Is the ground state in a magnetic field rotationally symmetric?

(a) A particle in the plane has H = −∇² − BL + B²r²/4 + v, with L its angular momentum, B = 4 and v = 2r² + 2/r. Let E(m) be its lowest energy with L = m. Without a field the ground state has m = 0. Prove or refute that it still has.
(b) As in (a), with v = 2r² + 16/r.

Bounds are rounded outwards (lower ones down, upper ones up). Differences and percentages come from the rounded numbers as printed.

(a) For ψ = rᵐe^(imθ)f(r) with m ≥ 0, f is a radial function in 2m + 2 dimensions with V = v + B²r²/4 − mB, and E(−m) = E(m) + 2mB.

For m = 1, V = 6r² − 4 + 2/r. The state f = e^(−a²r²/2) has ⟨rⁿ⁺²⟩/⟨rⁿ⟩ = (n + 4)/(2a²) and ⟨r⟩ = 3√π/(4a), and kinetic energy 2a². So ⟨H⟩ = 2a² + 12/a² − 4 + √π·a, which has a minimum near a = 1.47, and a = 3/2 gives E(1) ≤ 9/2 + 16/3 − 4 + 3√π/2 = 35/6 + 3√π/2 < 8.493.

For m = 0, V = 6r² + 2/r. For real W(r), integrating ‖ψ′ + Wψ‖² by parts gives H = A†A + U, with A = d/dr + W and U = V + div W − W², where div W = W′ + W/r (it is enough to treat ψ that vanish near r = 0). As A†A ≥ 0, E(0) ≥ inf U, and a number lies under U if the difference can be written with no negative term. With W = br + a, U = (6 − b²)r² − 2abr + 2b − a² + (a + 2)/r, and inf U is largest near a = −0.699 and b = 2.45. For W = 12r/5 − 7/10,
  div W = 24/5 − 7/(10r) and W² = 144r²/25 − 84r/25 + 49/100
  U = 6r²/25 + 84r/25 + 431/100 + 13/(10r)
  r(U − 343/40) = 6r³/25 + 84r²/25 − 853r/200 + 13/10 = (r − 1/2)²(6r/25 + 23/240) + (841/240)(r − 35/58)² ≥ 0
so E(0) ≥ 343/40 = 8.575.

So the claim is false. Uncertified, the levels for m = 0 to 3 are 9.4055, 8.4504, 8.7345 and 9.3081. The proved E(0) − E(1) ≥ 8.575 − 8.493 = 0.082 is 8.6% of the numerical difference.

(b) For m = 5, V = 6r² − 20 + 16/r. The state f = e^(−a²r²/2) has ⟨rⁿ⁺²⟩/⟨rⁿ⟩ = (n + 12)/(2a²) and ⟨r⟩ = 693√π/(512a), and kinetic energy 6a². So ⟨H⟩ = 6a² + 36/a² − 20 + 63√π·a/16, which has a minimum near a = 1.44, and a = 3/2 gives E(5) ≤ 27/2 + 16 − 20 + 189√π/32 = 19/2 + 189√π/32 < 19.97.

For m = 0, V = 6r² + 16/r. With W = ar, U = (6 − a²)r² + 2a + 16/r, and inf U is largest near a = 0.770. For W = r,
  div W = 2 and W² = r²
  U = 5r² + 2 + 16/r
  r(U − 112/5) = 5r³ − 102r/5 + 16 = (r − 7/6)²(5r + 35/3) + r/60 + 13/108 ≥ 0
so E(0) ≥ 112/5 = 22.4.

So the claim is false. Uncertified, the levels for m = 0 to 5 are 25.994, 22.882, 21.160, 20.275, 19.886 and 19.808. The proved E(0) − E(5) ≥ 22.4 − 19.97 = 2.43 is 39% of the numerical difference.